An electron in a layer with a Coulomb-like wall potential and an electric field: hypervirial bounds

In effective atomic units, H = −½ d²/dz² − 0.5/z + 0.02z acts in the 1D continuum region 0 < z < 6, with ψ = 0 on both walls. The electric force is 0.02, towards the left wall. Use moments of the density to locate E, the second level, and its force on the wall at z = R = 6, meaning −∂E/∂R at fixed potential.

Bounds, including intermediate ones, are rounded outwards (lower ones down, upper ones up). Gaps come from the printed numbers.

With z = 6x and e = 72E, u = ψ obeys −u″ + Qu = eu, where Q = −6/x + (216/25)x. Let ∫u² dx = 1 and w = u′(1)². For g(0) = 0, the commutator with g∂ + ∂g gives ⟨Dg⟩ = g(1)w, where Dg = ½g‴ + 2(e − Q)g′ − Q′g. So
  g = x: w = 2e + 6⟨1/x⟩ − (648/25)⟨x⟩
  g = x²: w = 4e⟨x⟩ + 18 − (216/5)⟨x²⟩
  g = x³: w = 6e⟨x²⟩ + 3 + 30⟨x⟩ − (1512/25)⟨x³⟩
  g = x⁴: w = 8e⟨x³⟩ + 12⟨x⟩ + 42⟨x²⟩ − (1944/25)⟨x⁴⟩
  g = x⁵: w = 10e⟨x⁴⟩ + 30⟨x²⟩ + 54⟨x³⟩ − (2376/25)⟨x⁵⟩
  g = x⁶: w = 12e⟨x⁵⟩ + 60⟨x³⟩ + 66⟨x⁴⟩ − (2808/25)⟨x⁶⟩
  g = x⁷: w = 14e⟨x⁶⟩ + 105⟨x⁴⟩ + 78⟨x⁵⟩ − (648/5)⟨x⁷⟩
  g = x⁸: w = 16e⟨x⁷⟩ + 168⟨x⁵⟩ + 90⟨x⁶⟩ − (3672/25)⟨x⁸⟩
If Dg > 0 inside and g(1) ≤ 0, the two sides have opposite signs, so no level has that e. Dg is linear in e, so checking two energies excludes all between. The windows below are placed knowing the levels, from local-energy bounds.

g = −23x² + 146x³ − 352x⁴ + 417x⁵ − 248x⁶ + 60x⁷ has g(1) = 0 and
  x·Dg = e(−92x² + 876x³ − 2816x⁴ + 4170x⁵ − 2976x⁶ + 840x⁷) + 24x + 156x² − (6402/5)x³ − (29802/25)x⁴ + (432588/25)x⁵ − (873792/25)x⁶ + (696384/25)x⁷ − 7776x⁸.
At e = 3 that is 24x − 120x² + (6738/5)x³ − (241002/25)x⁴ + (745338/25)x⁵ − (1096992/25)x⁶ + (759384/25)x⁷ − 7776x⁸, which stays above 0.14x on 0 < x < 1, coming closest near x = 0.42.
At e = 9 that is 24x − 672x² + (33018/5)x³ − (663402/25)x⁴ + (1370838/25)x⁵ − (1543392/25)x⁶ + (885384/25)x⁷ − 7776x⁸, which stays above 0.89x on 0 < x < 1, coming closest near x = 0.09.
This excludes 3 ≤ e ≤ 9.

g = x − 58x² + 380x³ − 970x⁴ + 1186x⁵ − 701x⁶ + 162x⁷ has g(1) = 0 and
  x·Dg = e(2x − 232x² + 2280x³ − 7760x⁴ + 11860x⁵ − 8412x⁶ + 2268x⁷) + 6 + 96x − (6648/25)x² − (13272/5)x³ − (4992/5)x⁴ + (230856/5)x⁵ − (2502036/25)x⁶ + (1968408/25)x⁷ − (104976/5)x⁸.
At e = 12 that is 6 + 120x − (76248/25)x² + (123528/5)x³ − (470592/5)x⁴ + (942456/5)x⁵ − (5025636/25)x⁶ + (2648808/25)x⁷ − (104976/5)x⁸, which stays above 3.2 on 0 < x < 1, coming closest near x = 0.16.
At e = 16 that is 6 + 128x − (99448/25)x² + (169128/5)x³ − (625792/5)x⁴ + (1179656/5)x⁵ − (5866836/25)x⁶ + (2875608/25)x⁷ − (104976/5)x⁸, which stays above 0.9 on 0 < x < 1, coming closest near x = 0.59.
This excludes 12 ≤ e ≤ 16.

g = −7x² + 62x³ − 142x⁴ − 209x⁵ + 1526x⁶ − 2943x⁷ + 2789x⁸ − 1334x⁹ + 258x¹⁰ has g(1) = 0 and
  x·Dg = e(−28x² + 372x³ − 1136x⁴ − 2090x⁵ + 18312x⁶ − 41202x⁷ + 44624x⁸ − 24012x⁹ + 5160x¹⁰) + 60x + 156x² − (59658/5)x³ + (1913106/25)x⁴ − (4931427/25)x⁵ + (6471534/25)x⁶ − (6413958/25)x⁷ + (1691124/5)x⁸ − (9505908/25)x⁹ + (5474736/25)x¹⁰ − (1170288/25)x¹¹.
At e = 39 that is 60x − 936x² + (12882/5)x³ + (805506/25)x⁴ − (6969177/25)x⁵ + (24325734/25)x⁶ − (46585908/25)x⁷ + (10392804/5)x⁸ − (32917608/25)x⁹ + (10505736/25)x¹⁰ − (1170288/25)x¹¹, which stays above 0.88x on 0 < x < 1, coming closest near x = 0.71.
At e = 43 that is 60x − 1048x² + (20322/5)x³ + (691906/25)x⁴ − (7178177/25)x⁵ + (26156934/25)x⁶ − (50706108/25)x⁷ + (11285284/5)x⁸ − (35318808/25)x⁹ + (11021736/25)x¹⁰ − (1170288/25)x¹¹, which stays above 0.14x on 0 < x < 1, coming closest near x = 0.44.
This excludes 39 ≤ e ≤ 43.

Local-energy bounds show that the second level is the only one between e = 16 and 39, with the next Δ ≈ 47.1 higher. For each degree of g, linear programs extend chains of excluded windows inwards from those two values until the steps become small, each aimed part of the way to the known level and checked exactly. On what is left, any g with g(1) = 1 puts w between the extremes of Dg.
degree | new windows | e ≥ | e ≤ | gap/Δ | w ≥ | w ≤ | seconds
4 | 0 | 16 | 39 | 0.49 | 36 | 93 | 0.07
6 | 0 | 16 | 39 | 0.49 | 37 | 88 | 0.09
8 | 4 | 22 | 39 | 0.36 | 50 | 86 | 0.2
10 | 12 | 23.4 | 28.9 | 0.12 | 52 | 65 | 0.4
12 | 20 | 23.8 | 25.5 | 0.036 | 53.4 | 56.8 | 0.8
14 | 11 | 24.1 | 25.2 | 0.023 | 54.0 | 56.2 | 0.7
16 | 4 | 24.29 | 25.11 | 0.017 | 54.3 | 56.2 | 0.5
The best of these give 0.337 ≤ E ≤ 0.349, and the force w/(2R³) = w/432 lies between 0.1256 and 0.1301.

The eigenfunction has e ≈ 24.55, ⟨1/x⟩ ≈ 3.252, ⟨x⟩ ≈ 0.5280 and ⟨x²⟩ ≈ 0.3455 (uncertified), so the first relation reads w ≈ 49.10 + 19.51 − 13.69 ≈ 54.9.